Effective mass along ∇z from the ground state's density, in a triclinic lattice with space group P1̄

In the infinite continuum, H = −∇² + (∇²√ρ)/√ρ has ground state √ρ, where

ρ = 1 + 0.15 C₁ + 0.15 C₂ − 0.25 C₃
C₁ = cos x
C₂ = cos z
C₃ = cos(x − y)

The coordinates are the phases of the reciprocal basis vectors, in which ∇² = ∂x² + 0.5∂x∂y + 0.25∂x∂z + 1.25∂y² + 0.75∂y∂z + 1.5∂z². For small k along ∇z the lowest band is φ|k|². Bound φ = m/m*, which is also a mean-field condensate's superfluid fraction at this density.

Bounds are rounded outwards (lower ones down, upper ones up). Percentages come from the printed numbers.

For periodic u, the state √ρ exp(iκ(z + u)) has energy κ²J, where J = ⟨ρ|∇(z + u)|²⟩ is a mean over the cell. The best u is exact to order κ², so φ = min J/1.5. Term by term, 0.45 ≤ ρ ≤ 1.55, so φ ≥ 0.45. By Cauchy–Schwarz, any conserved current also gives a lower bound. A uniform one gives φ ≥ 1/⟨1/ρ⟩ ≥ 0.94. At fixed z, ρ averages to 1 + 0.15 cos z, so the best u(z) gives the harmonic mean of that, φ ≤ 0.989.

Any u has a residual r = ∇·ρ∇(z + u), and correcting it would lower J by exactly ⟨r (−∇·ρ∇)⁻¹ r⟩. Replacing ρ there by its extremes puts the minimum between J − R/0.45 and J − R/1.55, where R = ⟨r (−∇²)⁻¹ r⟩. These twelve waves are needed, with −∇²f = tf:

wave | t | mean square
f₁ = sin x | 1 | 1/2
f₂ = sin z | 1.5 | 1/2
f₃ = sin(x − y) | 1.75 | 1/2
f₄ = sin y | 1.25 | 1/2
f₅ = sin(x − z) | 2.25 | 1/2
f₆ = sin(x + z) | 2.75 | 1/2
f₇ = sin(x − y + z) | 2.75 | 1/2
f₈ = sin(x − y − z) | 3.75 | 1/2
f₉ = sin 2x | 4 | 1/2
f₁₀ = sin(2x − y) | 4.25 | 1/2
f₁₁ = sin 2z | 6 | 1/2
f₁₂ = sin(2x − 2y) | 7 | 1/2

∇z·∇C₁ = −0.125 f₁, ∇z·∇C₂ = −1.5 f₂ and ∇z·∇C₃ = 0.25 f₃. So u = 0 has r = −0.01875 f₁ − 0.225 f₂ − 0.0625 f₃ and R = 0.01875²×(1/2)/1 + 0.225²×(1/2)/1.5 + 0.0625²×(1/2)/1.75 ≈ 0.01817, giving 0.973 ≤ φ ≤ 0.993. Next vary u in f₁, f₂ and f₃.

−∇·(C₁∇f₁) = f₉
−∇·(C₂∇f₁) = (7/16) f₅ + (9/16) f₆
−∇·(C₃∇f₁) = (1/8) f₄ + (7/8) f₁₀
−∇·(C₁∇f₂) = −(11/16) f₅ + (13/16) f₆
−∇·(C₂∇f₂) = (3/2) f₁₁
−∇·(C₃∇f₂) = (5/8) f₇ − (7/8) f₈
−∇·(C₁∇f₃) = −(1/2) f₄ + (5/4) f₁₀
−∇·(C₂∇f₃) = (3/4) f₇ + f₈
−∇·(C₃∇f₃) = (7/4) f₁₂

With coefficients c₁, c₂ and c₃, J = 1.5 + 0.01875 c₁ + 0.225 c₂ + 0.0625 c₃ + 0.5 c₁² + 0.75 c₂² + 0.875 c₃². Near its minimum, u = −0.02 f₁ − 0.15 f₂ − 0.04 f₃ has J ≈ 1.481850 and
r = 0.00125 f₁ + 0.0075 f₃ − 0.003625 f₄ − 0.01415625 f₅ + 0.01996875 f₆ − 0.0189375 f₇ + 0.0388125 f₈ + 0.003 f₉ + 0.003125 f₁₀ + 0.03375 f₁₁ − 0.0175 f₁₂.
Then R ≈ 0.000524 (its largest parts being 38% from f₈, 18% from f₁₁ and 14% from f₆), so 0.98712 ≤ φ ≤ 0.98768. The best u has the symmetry of ∇z·∇ρ, and all such waves up to a cutoff give:

symmetrized waves in u | J/1.5 ≤ | φ ≥ | φ ≤ | width/(1 − φ) | time
4 with t ≤ 1.75 | 0.98789 | 0.98715 | 0.98768 | 4.2% | 0.6 ms
9 with t ≤ 2.75 | 0.98777 | 0.98728 | 0.98763 | 2.8% | 0.4 ms
20 with t ≤ 5.25 | 0.98763 | 0.98743 | 0.98757 | 1.1% | 0.4 ms
45 with t ≤ 9 | 0.9875318 | 0.9875224 | 0.9875291 | 0.054% | 0.7 ms
100 with t ≤ 15.25 | 0.98752745 | 0.98752662 | 0.98752721 | 0.0047% | 1 ms
222 with t ≤ 26.25 | 0.98752703 | 0.98752701 | 0.98752703 | 0.00016% | 4 ms

So 1.01263050 ≤ m*/m ≤ 1.01263054. Second order in ρ − 1 gives 1 − 0.01817/1.5, which is provably too high, by about 2.9% of 1 − φ. Along ∇x, φ lies in [0.9778, 0.9779], so that direction is heavier. Along ∇y, φ lies in [0.9838, 0.9839], so that direction is heavier.

Changing the modulation gives:

ρ | second order | certified φ
1 + 0.075 C₁ + 0.075 C₂ − 0.125 C₃ | 0.9970 | [0.9969, 0.9970]
1 + 0.15 C₂ − 0.25 C₃ | 0.9880 | [0.9877, 0.9878]
1 + 0.15 C₁ − 0.25 C₃ | 0.9991 | [0.9991, 0.9992]
1 + 0.15 C₁ + 0.15 C₂ | 0.9886 | [0.9884, 0.9885]